A donor in a parabolic dot

The confinement has ω_x = 0.1, ω_y = 0.5 and ω_z = 2. In effective atomic units and without spin, H = ½p² + 0.005x² + 0.125y² + 2z² − 1/r. Enclose E, the lowest level with even parity under x → −x, odd parity under y → −y and odd parity under z → −z, in the 3D continuum.

Bounds, including intermediate ones, are rounded outwards (lower ones down, upper ones up). Gaps and percentages come from the printed numbers.

Expanded, H = H₀ − 1/r with H₀ = ½p² + 0.005x² + 0.125y² + 2z². Its normal modes have Ω = 0.1 along x; Ω = 0.5 along y, with one quantum of 0.5 for the odd parity; Ω = 2 along z, with one quantum of 2 for the odd parity. So its spectrum in the sector starts at E₀ = 3.8.

Dropping the harmonic terms leaves the Coulomb level n = 3, so E ≥ −1/18. Giving 0.08p² to the attraction puts its level n = 3 at −(1/18)/0.16. Then H₀ − 0.08p² starts at 3.8·√0.84 ≥ 3.4827. Together, E ≥ 3.1354. From above, the trial function r² e^(−λr) with nℓ, abs(m) = 3d, 1 has ⟨H⟩ = 0.5λ² − (1/3)λ + 12.76/λ², and λ = 2.3 gives E ≤ 4.2905.

To prove E ≥ ε, show that H − ε has no negative eigenvalue. For a share t of the kinetic energy, write H − ε = [t(p² + λ²)/2 − 1/r] + W. The bracket is diagonal in the Sturmians, which are Coulomb functions with the common exponent λ and ⟨1/r⟩ = 1. Its entries are tλn − 1, with n = radial nodes + ℓ + 1, so only the first few are negative. If W ≥ 0, then W ≥ WP(PWP)⁻¹PW for any projector P (Aronszajn), and with P on a few Sturmians that leaves a finite matrix. For one function φ, with w = ⟨s, Wφ⟩ on each Sturmian s, the determinant changes sign, so that one negative eigenvalue is lifted, if ⟨φ, Wφ⟩ + Σw²/(tλn − 1) < 0. Sturmians left out of a table have w = 0.

Take t = 0.116, λ = 2.5 and ε = 3.21. Then H₀ − 0.058p² starts at 3.8·√0.884 ≥ 3.5728. That is at least ε + tλ²/2 = 3.5725, so W ≥ 0. For the single Sturmian φ with nℓ, abs(m) = 3d, 1,
  Wφ = [6.63/r − 6.335 + 0.005x² + 0.125y² + 2z²]φ.
The table has each operator's element between s and φ at λ = 1. By scaling, w is their sum with the weights −6.335/2.5 = −2.534, 0.005/2.5³ = 0.00032, 0.125/2.5³ = 0.008 and 2/2.5³ = 0.128, plus 6.63 for s = φ.
s (nℓ, abs(m)) | overlap | x² | y² | z² | w | tλn − 1 | w²/(tλn − 1)
3d, 1 | 3 | 6 | 18 | 18 | 1.478 | −0.13 | −16.80
4d, 1 | −√6/2 | −3√6 | −9√6 | −9√6 | 0.1030 | 0.16 | 0.06631
5d, 1 | 0 | 6√21/7 | 18√21/7 | 18√21/7 | 1.604 | 0.45 | 5.717
5g, 3 | 0 | 15√2/2 | −15√2/2 | 0 | −0.08146 | 0.45 | 0.015
5g, 1 | 0 | −15√14/14 | −45√14/14 | 30√14/7 | 1.955 | 0.45 | 8.493
6d, 1 | 0 | −3√14/14 | −9√14/14 | −9√14/14 | −0.3274 | 0.74 | 0.1449
6g, 3 | 0 | −3√5/2 | 3√5/2 | 0 | 0.02576 | 0.74 | 9.0e-4
6g, 1 | 0 | 3√35/14 | 9√35/14 | −6√35/7 | −0.6182 | 0.74 | 0.5164
The last column and ⟨φ, Wφ⟩ = 1.478 add up to −0.37 < 0. That lifts the bracket's only negative entry, so E ≥ 3.21.

Now P takes all Sturmians with n ≤ N. The upper bound is Rayleigh–Ritz's in the same shells, with its own λ, and both are checked in interval arithmetic.
N | functions | λ | t | lower | upper | gap/binding | seconds, given λ
3 | 1 | 2.6 | 0.11 | 3.21 | 4.30 | 2.2 | 0.01
4 | 2 | 3.5 | 0.072 | 3.219 | 4.10 | 1.8 | 0.01
5 | 5 | 2.9 | 0.088 | 3.258 | 3.59 | 0.68 | 0.01
7 | 14 | 2.9 | 0.084 | 3.281 | 3.396 | 0.24 | 0.01
9 | 30 | 4 | 0.051 | 3.293 | 3.343 | 0.10 | 0.02
12 | 70 | 3 | 0.0767 | 3.3052 | 3.3197 | 0.030 | 0.04
16 | 168 | 4 | 0.0493 | 3.3101 | 3.3123 | 0.0045 | 0.1
22 | 440 | 4 | 0.04925 | 3.31113 | 3.31125 | 2.5e-4 | 1
The binding energy obeys 0.48875 ≤ E₀ − E ≤ 0.48887, and relative gaps use its lower end. The earlier lower bounds fall short of the best upper one by 689% (free atom), 36% (shared kinetic energy) and 21% (one-function projection). For a host like GaN (mass 0.22, permittivity 9.5) the energy unit is 66.3 meV, so this level lies about 32.4 meV below E₀.

Keeping only the lowest angular momenta, at N = 16 and the same λ, with t searched afresh:
max ℓ | its weight in ψ at N = 22 (uncertified) | lower | upper
2 | 0.6546 | 3.214 | 4.02
4 | 0.2505 | 3.272 | 3.53
6 | 0.0700 | 3.291 | 3.381
8 | 0.0183 | 3.301 | 3.335
10 | 0.0048 | 3.3066 | 3.3194

The best Ritz function's moments (uncertified), with the first trial's in brackets, are ⟨1/r⟩ ≈ 0.540 (0.767), ⟨x²⟩ ≈ 1.73 (0.378), ⟨y²⟩ ≈ 2.50 (1.13) and ⟨z²⟩ ≈ 0.735 (1.13).

Other levels, bounded the same way:
sector | level | lower | upper | level − E ≥ | ≤
even in x, even in y, even in z | 1 | 0.21989 | 0.21990 | −3.09136 | −3.09123
even in x, even in y, odd in z | 1 | 2.58237 | 2.58242 | −0.72888 | −0.72871
odd in x, even in y, even in z | 1 | 0.98945 | 0.99008 | −2.32180 | −2.32105

Varying a factor on the confining frequencies:
factor | E₀ | binding at least | at most
0.3 | 1.14 | 0.28876 | 0.28878
0.7 | 2.66 | 0.41700 | 0.41716
1 | 3.8 | 0.48875 | 0.48887
1.4 | 5.32 | 0.56852 | 0.56912